Weighted clusters for a compass-type model on the hyperkagome lattice, K = (−1, −1, −1)

Spins 1/2 with Pauli matrices σ = (X, Y, Z) sit on the infinite hyperkagome lattice (corner-sharing triangles in three dimensions). Its 3D cell has six sites (A1 to A3, B1 to B3), and B1(0,0,1) is B1 shifted by (0,0,1) cells. Each cell's twelve bonds form three symmetry classes:
class 1, K₁ = −1: x-bonds A1–B2, A2–B1(0,0,1), A3–B3; z-bonds A1–B1, A2–B3(−1,0,0), A3–B2(0,−1,0) (making chains)
class 2, K₂ = −1: y-bonds A1–A2, A1–A3, A2–A3 (making triangles)
class 3, K₃ = −1: y-bonds B1–B2, B1–B3(−1,0,−1), B2–B3(0,1,0) (making chains)
H = Σ K σᵞᵢσᵞⱼ counts each bond once. Here γ is the bond's own axis. Bound the ground-state energy per site, e.

Bounds are rounded outwards (lower ones down, upper ones up). Gaps and percentages come from the printed numbers.

Let k₁, k₂, k₃ be the means of ⟨σᵞσᵞ⟩ over each class. Then e = −k₁ − 0.5 k₂ − 0.5 k₃. A symmetry that permutes the bonds' axes permutes X, Y and Z with them, by a rotation that includes time reversal if the permutation is odd. A site's half of its bonds splits by axis into anticommuting sums, with norms (0.5, 1, 0.5) at A1 and (0.5, 1, 0.5) at B1. Their squares add, so e ≥ −(1/2)√(0.5² + 1² + 0.5²) − (1/2)√(0.5² + 1² + 0.5²) ≥ −1.2248.

Any state bounds e from above. These repeat a unit along the given cell vectors, perhaps with commuting or disjoint gates on top, so that interval arithmetic can evaluate them on the infinite lattice.
optimized unit | repeated by | e ≤
six unentangled spins | (1,0,0) (0,1,0) (0,0,1) | −1 + 10⁻⁶
six spins with 12 commuting gates exp(−iθSᶻSᶻ), one a bond, in local axes | (1,0,0) (0,1,0) (0,0,1) | −1.1211
one 13-site and one 11-site cluster | (1,2,1) (1,1,−1) (1,0,1) | −1.0816
one 13-site and one 11-site cluster joined by five 4-site gates | (1,2,2) (1,2,0) (1,0,0) | −1.1230

For Anderson's cluster bound, spread one cell's total couplings, −6 for k₁, −3 for k₂ and −3 for k₃, over the matching terms in a cluster, to make an operator W. Averaged over its symmetry copies, ⟨W⟩ = 6e in the ground state, so e ≥ λ/6 for its lowest eigenvalue λ. The weights can be tuned, and other terms added with weights that cancel over equivalent places, since neither changes that average. These are four of 34 clusters tried with tuned weights, each the best trade-off of bound and simplicity in its size range, except IV, picked as a weaker contrast:
I, a class-1 bond with four of its five neighbours: A1, B2, B1, A2, A3, A3(0,1,0)
II, a class-1 bond with its five neighbours and one further site: A1, B2, B1, A2, A3, B3(0,1,0), A3(0,1,0), A2(0,0,−1)
III, B1 with its four neighbours and six further sites: B1, A1, A2(0,0,−1), B2, B3(−1,0,−1), A3, A3(0,0,−1), A2, A1(0,0,−1), A3(0,1,0), A3(−1,0,−1)
IV, a class-3 bond with its five neighbours and four further sites: B1, B2, A1, A2(0,0,−1), A3(0,1,0), B3(0,1,0), B3(−1,0,−1), A2(0,1,0), A3(0,0,−1), A2(1,1,0), A3(−1,0,−1)

The table has certified lower bounds on e, with the number of free weights in brackets. The gap is from a row's best bound to the best trial state's energy, relative to that energy's magnitude, 1.1230.
cluster | sites | bonds by class | equal weights | tuned weights | added pair terms | added four-site terms | gap | seconds
I | 6 | 3+3+1 | −1.2403 | −1.1568 (4) | −1.1568 (21) | −1.1560 (71) | 2.9% | 0.2
II | 8 | 5+3+2 | −1.2404 | −1.1403 (7) | −1.1403 (47) | not run | 1.5% | 0.5
III | 11 | 6+6+2 | −1.2133 | −1.1329 (4) | −1.1329 (33) | not run | 0.88% | 5
IV | 11 | 8+2+3 | −1.2015 | −1.1631 (4) | −1.1631 (32) | not run | 3.6% | 3
On III, tuned weights close 89% of the gap from −1.2133 and added pair terms none. The 8 sites of II beat the 11 of IV by 0.0228.

Number the sites of III from 1 to 11. Each row's terms share its weight evenly.
for | terms | equal weight | mean in a ground state of that W | tuned weight
k₁ | 1–2, 1–3 | −2 | 0.313 | −3.06
k₁ | 2–4, 3–5 | −2 | 0.330 | −2.19
k₁ | 4–10, 5–11 | −2 | 0.600 | −0.75
k₂ | 2–6, 3–7 | −1 | 0.869 | −2.52
k₂ | 2–8, 3–9 | −1 | 0.869 | −2.52
k₂ | 6–8, 7–9 | −1 | 1.000 | 2.04
k₃ | 1–4, 1–5 | −3 | 0.685 | −3
Equal weights let k₁ be 0.313 on 1–2 but 0.600 on the equivalent 4–10. Tuning gives these two terms the weights −1.5 and −0.38, and both means become 0.277 in a mixture of the tuned W's lowest states. With these rounded weights, interval Cholesky factorization proves W ≥ −6.7972, so e ≥ −1.1329.

So −1.1329 ≤ e ≤ −1.1230, which is 0.1230 to 0.1329 below the unentangled state's −1. Diagonalizing 12 sites with periods (1,1,0) (1,0,1) (0,1,1) gives an uncertified −1.1250.
uncertified mean | optimum of cluster III | best trial state | difference × coefficient in e
k₁ | 0.2766 | 0.2422 | 0.0344
k₂ | 0.8678 | 0.8811 | −0.0067
k₃ | 0.8446 | 0.8806 | −0.0180
The last column adds up to 0.0097, which differs from cluster III's gap of 0.0099 owing to rounding.

Retuning cluster III, without added terms, at other values of K₂ gives these bounds, beside its uncertified means:
K₂ | e ≥ | k₁ | k₂ | k₃
−1.75 | −1.4716 | 0.20 | 0.93 | 0.91
−1.5 | −1.3563 | 0.22 | 0.91 | 0.90
−1.25 | −1.2431 | 0.25 | 0.90 | 0.87
−0.75 | −1.0267 | 0.31 | 0.83 | 0.80
−0.5 | −0.9270 | 0.37 | 0.76 | 0.74
0 | −0.7886 | 0.52 | 0.04 | 0.54
Used as a trial state at another K₂, the original ground state has energy e + (0.5 k₂)(K₂ + 1), which can't be below that row's bound. Since e ≤ −1.1230, K₂ = −0.5 gives k₂ ≥ (−0.9270 + 1.1230)/0.25 ≥ 0.784 and K₂ = −1.75 gives k₂ ≤ (−1.4716 + 1.1230)/(−0.375) ≤ 0.930.